Sums of squares for the gap of a 4-state chain with a matrix-product ground state

On an infinite chain with the states |0⟩, |1⟩, |2⟩, |3⟩, Ω has amplitudes ⋯A(s₁)A(s₂)⋯, where
A(0) = [[3,0], [0,0]]
A(1) = [[0,0], [1,2]]
A(2) = [[2,1], [−1,0]]
A(3) = [[1,0], [1,1]]
In H = Σhᵢ, each h = 3P₁ + 2P₂ acts on 2 adjacent sites. The P's project on the spans of these vectors:
P₁: |01⟩
P₂: |00⟩ − |20⟩ − |30⟩; |03⟩ + |10⟩ − |30⟩; |03⟩ + |21⟩ − |22⟩ − |33⟩; |02⟩ − |10⟩ − |12⟩ − |22⟩ − |23⟩; |02⟩ + |12⟩ − |13⟩ − |22⟩ − |23⟩; |10⟩ + |23⟩ + |31⟩ − |32⟩ − |33⟩; 2|03⟩ − |10⟩ − |20⟩; |10⟩ + |11⟩ + |23⟩ − |31⟩ − |32⟩ − |33⟩; |12⟩ + |22⟩ − |23⟩ + |30⟩ + |31⟩ − |32⟩ − |33⟩; |11⟩ − |13⟩ + |21⟩ + |30⟩ − 2|32⟩; |10⟩ + |11⟩ − |12⟩ − |13⟩ − |21⟩ + |22⟩ − |23⟩ + |32⟩ − |33⟩
Bound the bulk gap Δ.

All bounds are rounded outwards (lower ones down, upper ones up). The percentage width comes from the printed bounds.

The entries of A(s₁)A(s₂) give the 2-site states that occur in Ω:
(1,1): 9|00⟩ + 6|02⟩ + 3|03⟩ + 6|20⟩ + |21⟩ + 3|22⟩ + 3|23⟩ + 3|30⟩ + 2|32⟩ + |33⟩
(1,2): 3|02⟩ + 2|21⟩ + 2|22⟩ + |23⟩ + |32⟩
(2,1): 3|10⟩ + 2|11⟩ + 3|13⟩ − 3|20⟩ − 2|22⟩ − |23⟩ + 3|30⟩ + |31⟩ + |32⟩ + 2|33⟩
(2,2): 4|11⟩ + |12⟩ + 2|13⟩ − |22⟩ + 2|31⟩ + |32⟩ + |33⟩
They span 4 of 16 dimensions. Products of length 1 span all 2×2 matrices and 2 sites have exactly 4 zero-energy states. So on any longer stretch those differ only by their end indices, and Ω is the infinite chain's only one.

The transfer map E(X) = ΣA(s)XA(s)ᵀ is [[14,2,2,1], [−1,1,−1,0], [−1,−1,1,0], [3,3,3,5]] on X₁₁,X₁₂,X₂₁,X₂₂. From (x − 2)(x − 14)(x² − 5x + 1) = 0 its top eigenvalue is λ = 14, with left eigenvector L = [[18,3], [3,2]] and right R = [[14,−1], [−1,4]]. The next in modulus is 4.791, so the correlation length is 0.933.

One site has density matrix [[2268,108,1332,873], [108,52,69,74], [1332,69,874,505], [873,74,505,362]]/3556. A single mode Σₓe^(ikx)(Oₓ − ⟨O⟩)Ω is orthogonal to Ω, so Δ is at most its energy f/S, where f and S are the Fourier sums over all x of ⟨O₀†HOₓ⟩ and of the connected Cₓ = ⟨O₀†Oₓ⟩. Cₓ and S come from unrounded values. The 9 best distinct bounds from the |s⟩⟨t|, with k the best multiple of π/2 or π/3 for each O:
O | ⟨O⟩ | C₀, C₁, C₂ | f | k | S | Δ ≤
|0⟩⟨0| | 81/127 | 0.231, 0.00323, 0.00323 | 0.596 − 0.0582 cos k | 0 | 0.247 | 2.18
|0⟩⟨2| | 333/889 | 0.105, 0.0208, 0.00581 | 0.266 + 0.000101 cos k | 0 | 0.163 | 1.64
|0⟩⟨3| | 0.246 | 0.0415, −0.00712, −0.00112 | 0.1074 − 0.04160 cos k | π/3 | 0.03611 | 2.40
|1⟩⟨1| | 13/889 | 0.0144, 0.00396, 0.00135 | 0.0300 − 0.000479 cos k | 0 | 0.0265 | 1.12
|2⟩⟨0| | 333/889 | 0.497, 0.0208, 0.00581 | 0.976 − 0.0510 cos k | 0 | 0.555 | 1.67
|2⟩⟨1| | 69/3556 | 0.0142, 0.0000453, −0.0000279 | 0.0421 − 0.00546 cos k | 0 | 0.0144 | 2.55
|2⟩⟨2| | 0.246 | 0.185, −0.0214, −0.00237 | 0.3744 − 0.1394 cos k | 0 | 0.1356 | 1.74
|2⟩⟨3| | 0.142 | 0.0816, 0.0102, 0.00114 | 0.166 + 0.00762 cos k | 0 | 0.105 | 1.66
|3⟩⟨1| | 37/1778 | 0.0142, 0.00158, 0.000490 | 0.04536 + 0.0003962 cos k | 0 | 0.01892 | 2.42
Optimizing a plane wave of one tensor B that replaces the A's on 1, 2, 3, 4 sites (12, 48, 192, 768 parameters, 4 s) gives Δ ≤ 0.590, 0.556, 0.545, 0.541 at k = 0.

Lower bounds. Let εₘ be the least nonzero level of m consecutive terms with open ends. Terms more than 1 apart commute, so their products are ≥ 0, and ‖h‖ ≤ 3. Squaring the block and adding its translates, as Knabe did, then gives Δ ≥ (mεₘ − 3)/(m − 1), which no length below makes positive. More flexibly, a semidefinite program makes Σᵢⱼhᵢhⱼ/(m − |i − j|) − γΣhᵢ/m + Y⊗1 − 1⊗Y ≥ 0 on the block, where Y acts on the excited states of m − 1 terms, within each class of strings that they connect. Over all translates Y cancels and only distant products are missing, so H² ≥ γH and Δ ≥ γ.
m | largest matrix | εₘ ≥ | unknowns in Y | γ | seconds
2 | 64 | 0.6693 | 67 | fails (≈ −0.027) | 0.06
3 | 256 | 0.3797 | 1830 | 0.219 | 4

What mattered at m = 3. Each version of that inequality is limited by a worst block state (uncertified), whose products at distance 0, 1, … add up to about the best γ, in units of its energy. With Y = 0 it has 27, 51, 22% of its energy on successive terms, whereas Y forces equal shares.
version | % of its energy in the leading parts of h | products by distance | γ
Y = 0 | P₂: 99, P₁: 1 | 2.013, −2.459, 0.038 | none
no products beyond distance 1 | P₂: 99, P₁: 1 | 2.0124, −1.9867 | 0.0256
full | P₂: 99, P₁: 1 | 2.015, −1.894, 0.099 | 0.219
The best trial state puts 2, 98% of its energy in P₁, P₂.

So 0.219 ≤ Δ ≤ 0.541, a width of 60% of the upper bound. A ring of 7 sites has gap 0.425 (uncertified).